Free energy of the Blume–Capel model on a two-dimensional net with coordination 2, 3 and 4

The infinite net has sites A, B, C and D in each cell (x,y). The bonds are A–B, A–D(−1,0), B–C, B–D, C–C(0,1), C–D and their translates, where a bare letter means cell 0. Each site has a spin σ = +1, 0 or −1. The Boltzmann weight has a factor (1/2)^(σᵢσⱼ) for each bond. Z sums these weights on a box of N sites with free boundaries. Bound p = lim (ln Z)/N, which is −βf per site.

Bounds are rounded outwards (lower ones down, upper ones up). Gaps and percentages come from the printed numbers.

Label sublattices by y mod 2, and give the states +, 0, − independent probabilities (9/19, 6/19, 4/19) on A₀; (4/19, 6/19, 9/19) on A₁; (1/5, 3/10, 1/2) on B₀ and D₀; (1/2, 3/10, 1/5) on B₁ and D₁; (17/22, 2/11, 1/22) on C₀; (1/22, 2/11, 17/22) on C₁. By Gibbs–Bogoliubov, p is at least any state's entropy plus its mean log weight, here 0.9387 − 0.2583 ln(1/2), so p ≥ 1.1177.

Order the sites by y, then x, then letter, and write the weight as a product of one factor W per site, which depends on that site and on a few earlier ones, its shield. Summing over the last site turns its W into a number R(shield), and so on backwards, so each site multiplies Z by between min R and max R. Moving a positive factor from some sites in one W to their translates in another leaves p unchanged, and can make R more even. Each site is numbered 0, and its shield 1, 2, … is the first k of its list, but always includes those before the semicolon, with which it interacts.
A: D(−1,0); C(0,−1), C(1,−1), C(−1,0), C(2,−1), C(−2,0)
B: A; C(0,−1), C(1,−1), C(−1,0), C(2,−1), C(−2,0)
C: B, C(0,−1); C(1,−1), C(−1,0), C(2,−1), C(−2,0)
D: C, B; C(1,−1), C(2,−1), C(3,−1), C(−1,0)
Shield states are listed up to reversing all spins.

With nothing moved, only the sites that interact with site 0 matter.
A: W = (1/2)^(σ₀σ₁), so R(+) = 1/2 + 1 + 2 = 7/2, R(0) = 3.
B: W = (1/2)^(σ₀σ₁), so R(+) = 1/2 + 1 + 2 = 7/2, R(0) = 3.
C: W = (1/2)^(σ₀σ₁ + σ₀σ₂), so R(++) = 1/4 + 1 + 4 = 21/4, R(+0) = R(0+) = 1/2 + 1 + 2 = 7/2, R(+−) = R(00) = 3.
D: W = (1/2)^(σ₀σ₁ + σ₀σ₂), so R(++) = 1/4 + 1 + 4 = 21/4, R(+0) = R(0+) = 1/2 + 1 + 2 = 7/2, R(+−) = R(00) = 3.
Hence 3 × 3 × 3 × 3 ≤ e^(4p) ≤ 7/2 × 7/2 × 21/4 × 21/4, and 1.098 ≤ p ≤ 1.456.

At k = 1, move factors from 1 of A to 0 of D; 1 of B to 0 of A; 2 of D to 0 of B; 1 of D to 0 of C and 1,2 of D to 0,1 of C.
A: W = (1/2)^(σ₀σ₁) · (6/7)^(−σ₀² + σ₁²), so R(+) = 1/2 + 6/7 + 2 = 47/14, R(0) = 2×7/6 + 1 = 10/3.
B: W = (1/2)^(σ₀σ₁) · (6/7)^(σ₁²) · (13/11)^(σ₀²), so R(+) = 39/77 + 6/7 + 156/77 = 261/77, R(0) = 2×13/11 + 1 = 37/11.
C: W = (1/2)^(σ₀σ₁ + σ₀σ₂) · (13/11)^(σ₀²) · (4/3)^(σ₀σ₁) · (20/21)^(σ₀²σ₁²), so R(++) = 260/693 + 1 + 260/77 = 3293/693, R(+0) = 520/693 + 1 + 130/77 = 2383/693, R(+−) = 1040/693 + 1 + 65/77 = 2318/693, R(0+) = 13/22 + 1 + 26/11 = 87/22, R(00) = 2×13/11 + 1 = 37/11.
D: W = (1/2)^(σ₀σ₁ + σ₀σ₂) · (7/6)^(σ₀²) · (11/13)^(σ₁² + σ₂²) · (3/4)^(σ₁σ₂) · (21/20)^(σ₁²σ₂²), so R(++) = 0.164 + 0.564 + 2.631 = 3.359, R(+0) = R(0+) = 0.494 + 0.846 + 1.974 = 3.314, R(+−) = 2×1.1694 + 1.0024 ≈ 3.341, R(00) = 2×1.1667 + 1 ≈ 3.333.
Hence, rounding outwards, 10/3 × 37/11 × 2318/693 × 3.314 ≤ e^(4p) ≤ 47/14 × 261/77 × 3293/693 × 3.360, and 1.205 ≤ p ≤ 1.301.

At k = 2, move factors from 1 of A to 0 of D; 1 of B to 0 of A; 2 of C to 0 of C; 2 of D to 0 of B; 1 of D to 0 of C; 1,2 of B to 0,2 of A; 1,2 of C to 0,2 of B and 1,2 of D to 0,1 of C.
A: W = (1/2)^(σ₀σ₁) · (14/17)^(σ₁²) · (20/17)^(σ₀²) · (13/14)^(σ₀σ₂), so R(++) = 0.4498 + 0.8235 + 2.0868 ≈ 3.360, R(+0) = 0.484 + 0.824 + 1.938 = 3.246, R(+−) = 0.522 + 0.824 + 1.799 = 3.145, R(0+) = 1.092 + 1 + 1.267 = 3.359, R(00) = 2×1.1765 + 1 = 3.353.
B: W = (1/2)^(σ₀σ₁) · (17/20)^(σ₁²) · (15/13)^(σ₀²) · (14/13)^(σ₁σ₂) · (13/11)^(σ₀σ₂), so R(++) = 0.6241 + 0.9154 + 1.7874 ≈ 3.327, R(+0) = 0.490 + 0.850 + 1.962 = 3.302, R(+−) = 0.385 + 0.789 + 2.153 = 3.327, R(0+) = 1.364 + 1 + 0.976 = 3.340, R(00) = 2×1.154 + 1 = 3.308.
C: W = (1/2)^(σ₀σ₁ + σ₀σ₂) · (13/11)^(σ₀² − σ₁σ₂ − σ₂²) · (15/13)^(σ₀²) · (4/3)^(σ₀σ₁), so R(++) = 55/169 + 121/169 + 495/169 = 671/169, R(+0) = 10/11 + 1 + 45/22 = 87/22, R(+−) = 20/11 + 1 + 45/44 = 169/44, R(0+) = 15/26 + 11/13 + 30/13 = 97/26, R(00) = 2×15/11 + 1 = 41/11.
D: W = (1/2)^(σ₀σ₁ + σ₀σ₂) · (17/14)^(σ₀²) · (13/15)^(σ₁² + σ₂²) · (3/4)^(σ₁σ₂), so R(++) = 0.1710 + 0.5633 + 2.7362 ≈ 3.471, R(+0) = R(0+) = 0.526 + 0.867 + 2.105 = 3.498, R(+−) = 2×1.2161 + 1.0015 ≈ 3.434, R(00) = 2×1.2143 + 1 ≈ 3.429.
Hence, rounding outwards, 3.144 × 3.301 × 41/11 × 3.428 ≤ e^(4p) ≤ 3.361 × 3.340 × 671/169 × 3.498, and 1.221 ≤ p ≤ 1.263.

Next, arbitrary moved factors are optimized for each side separately, the lower one by a local search. The upper bound is then the Markov entropy decomposition, which replaces the entropy per site by that of a site given its shield. Gaps are relative to Δ = p − 1.0986, the gain over uniformly random states, which is 0.148 at the midpoint of the best bounds.
k | shield states | p ≥ | p ≤ | gap/Δ | time
1 | 14 | 1.210 | 1.278 | 46% | 0.06 s
2 | 20 | 1.239 | 1.253 | 9.5% | 0.05 s
3 | 56 | 1.2451 | 1.2471 | 1.4% | 0.06 s
4 | 164 | 1.24602 | 1.24632 | 0.20% | 0.08 s
5 | 488 | 1.246123 | 1.246220 | 0.066% | 0.2 s
6 | 1,460 | 1.246163 | 1.246181 | 0.012% | 2 s

The Bethe approximation, 1.2740, lies 19% of Δ above the best upper bound. At k = 5, the upper bound is 1.456 with nothing moved, 1.3771 with one-site factors, 1.246571 with pairs, 1.246222 with triples and 1.246220 with four-site factors, as with all factors.

The local distribution that attains the k = 6 upper bound has, uncertified, ⟨σᵢσⱼ⟩ = −0.279 and ⟨σᵢ²⟩ = 0.748, against −0.172 and 0.726 in the product state. With an added weight w^(σᵢ²) for each site, w = 100/101 gives p ≤ 1.238750 and w = 101/100 gives p ≤ 1.253632. As p is convex in ln w, with slope ⟨σᵢ²⟩, chords to p ≥ 1.246163 prove 0.7450 ≤ ⟨σᵢ²⟩ ≤ 0.7507, averaged over sites.